Glauber dynamics of the Ising ferromagnet on the breathing pyrochlore lattice

Every site of the breathing pyrochlore lattice (each site has 3 up-tetrahedron bonds and 3 down-tetrahedron bonds) has a spin + or −. A configuration's weight has a factor 5/3 per up-tetrahedron bond with equal spins and 10/9 per down-tetrahedron bond with equal spins. At rate 1 each site is redrawn given the rest. Bound the generator's least nonzero decay rate Δ, for all large periodic systems whose sides are multiples of 6 cells.

All bounds and ranges are rounded outwards (lower limits down, upper ones up). The percentage width comes from the printed bounds.

Dobrushin's bound. A one-site difference between two coupled copies heals at rate 1. It spreads to a neighbour no faster than its influence, the total variation by which it changes that neighbour's law. So Δ ≥ 1 − Σ influence. Throughout, outside neighbours are treated as independent, even if shared or adjacent, which only adds cases. A site's law, as one neighbour (the partner) changes, with one row for each value of its odds:
other neighbours | odds +:− without the partner | P(+) if the partner is +, − | influence (decimals rounded up)
up-tetrahedron bond (largest only):
up-tetrahedron ++, down-tetrahedron +−− | 5:2 | 25/31, 3/5 | 32/155
up-tetrahedron ++, down-tetrahedron −−− | 81:40 | 27/35, 243/443 | 0.2229
up-tetrahedron +−, down-tetrahedron +++ | 1000:729 | 5000/7187, 200/443 | 0.2443
up-tetrahedron +−, down-tetrahedron ++− | 10:9 | 50/77, 2/5 | 96/385
up-tetrahedron +−, down-tetrahedron +−− | 9:10 | 3/5, 27/77 | 96/385
up-tetrahedron +−, down-tetrahedron −−− | 729:1000 | 243/443, 2187/7187 | 0.2443
up-tetrahedron −−, down-tetrahedron +++ | 40:81 | 200/443, 8/35 | 0.2229
up-tetrahedron −−, down-tetrahedron ++− | 2:5 | 2/5, 6/31 | 32/155
down-tetrahedron bond (largest only):
up-tetrahedron +++, down-tetrahedron −− | 15:4 | 25/31, 27/35 | 38/1085
up-tetrahedron ++−, down-tetrahedron ++ | 500:243 | 5000/7187, 50/77 | 0.0464
up-tetrahedron ++−, down-tetrahedron +− | 5:3 | 50/77, 3/5 | 19/385
up-tetrahedron ++−, down-tetrahedron −− | 27:20 | 3/5, 243/443 | 114/2215
up-tetrahedron +−−, down-tetrahedron ++ | 20:27 | 200/443, 2/5 | 114/2215
up-tetrahedron +−−, down-tetrahedron +− | 3:5 | 2/5, 27/77 | 19/385
up-tetrahedron +−−, down-tetrahedron −− | 243:500 | 27/77, 2187/7187 | 0.0464
up-tetrahedron −−−, down-tetrahedron ++ | 4:15 | 8/35, 6/31 | 38/1085
With the largest influences rounded up, 1 − (3·96/385 + 3·0.0515) gives Δ ≥ 0.0974.

Pairs. Minus the generator is a sum H of projectors hₓ = 1 − (conditional average over site x), which commute unless adjacent, so H² ≥ H + Σ{h,h′} over bonds. Also {h,h′} ≥ −c(h + h′), with c the two sites' maximal correlation given the rest. The largest distinct values:
bond | their odds without each other | joint weights | c²
up-tetrahedron | 10:9, 10:9 | [[100,54], [54,81]] | 5184²/(154·135·154·135) = 9216/148225
down-tetrahedron | 27:20, 27:20 | [[729,486], [486,400]] | 55404²/(1215·886·1215·886) = 0.00265
So the largest c on each bond equals the largest influence, and this gains nothing on Dobrushin.

The coefficient of h may depend on the other sites, which h leaves alone. An exact check shows {h,h′} + ah + a′h′ ≥ 0 with these a, listed by the site's odds without its partner, for partner +, −:
up-tetrahedron bond: 25000:6561 → 0.249, 0.153; 250:81 → 0.248, 0.173; 1000:729 → 0.268, 0.229; 729:1000 → 0.229, 0.268; 6561:25000 → 0.153, 0.249; 5:2 → 0.245, 0.195; 81:40 → 0.242, 0.217; 10:9 → 0.257, 0.244; 9:10 → 0.244, 0.257; 40:81 → 0.217, 0.242; 81:250 → 0.173, 0.248; 2:5 → 0.195, 0.245
down-tetrahedron bond: 12500:2187 → 0.028, 0.027; 125:27 → 0.031, 0.032; 500:243 → 0.048, 0.046; 243:500 → 0.046, 0.048; 2187:12500 → 0.027, 0.028; 15:4 → 0.035, 0.036; 27:20 → 0.052, 0.052; 20:27 → 0.052, 0.052; 27:125 → 0.032, 0.031; 5:3 → 0.05, 0.05; 3:5 → 0.05, 0.05; 4:15 → 0.036, 0.035
Over its bonds, a site's a add up, for example, to 0.153 + 2·0.268 + 3·0.048 = 0.833 amid up-tetrahedron ++−, down-tetrahedron +++; 0.173 + 2·0.257 + 0.046 + 2·0.05 = 0.833 amid up-tetrahedron ++−, down-tetrahedron ++−; 0.195 + 2·0.244 + 0.052 + 2·0.05 = 0.835 amid up-tetrahedron ++−, down-tetrahedron +−−; 2·0.229 + 0.217 + 3·0.052 = 0.831 amid up-tetrahedron ++−, down-tetrahedron −−−; 2·0.229 + 0.217 + 3·0.052 = 0.831 amid up-tetrahedron +−−, down-tetrahedron +++; 2·0.244 + 0.195 + 0.052 + 2·0.05 = 0.835 amid up-tetrahedron +−−, down-tetrahedron ++−; 2·0.257 + 0.173 + 0.046 + 2·0.05 = 0.833 amid up-tetrahedron +−−, down-tetrahedron +−−. The largest possible sum is 0.835, so Δ ≥ 0.165.

Clusters. A semidefinite program shares the products in H² among the bonds and the connected sets of k sites, so that each set's Σb{h,h′} + Σah is ≥ 0 for every boundary. Then Δ ≥ 1 − Σa, summed over the sets that contain a site.
k | shapes | boundary cases | Δ ≥ (each a constant) | Δ ≥ (each a depends on the neighbours) | unknowns in the latter | seconds
2 | 2 | 156 | 0.0975 | 0.169 | 48 | 0.1
3 | 3 | 1692 | 0.147 | 0.215 | 185 | 4
Without the positive products of non-neighbours, k = 3 gives 0.215.

Upper bound. Δ ≤ ⟨H²⟩/⟨H⟩ for any test function. Take Σεₓuₓ, with u = 1, −1 on +, − and ε of one sign. With dₓ = hₓuₓ, the ratio is 1 + 2Σ_bonds Re(ε*ε′)⟨dd′⟩/Σ_sites |ε|²⟨d²⟩. Each average lies between its extremes over all boundary conditions of a surrounding patch:
patch | ⟨d²⟩ | ⟨dd′⟩ up-tetrahedron | ⟨dd′⟩ down-tetrahedron | Δ ≤
10 sites (0.03 s) | 0.708 to 0.755 | −0.164 to −0.149 | −0.0297 to −0.0268 | 0.302
14 sites (0.06 s) | 0.713 to 0.753 | −0.163 to −0.151 | −0.0297 to −0.027 | 0.291
20 sites (0.6 s) | 0.722 to 0.749 | −0.163 to −0.153 | −0.0296 to −0.0273 | 0.278
Per cell, the last is 1 + (−12·0.153 − 12·0.0273)/(4·0.749). So 0.215 ≤ Δ ≤ 0.278, a width of 23% of the upper bound.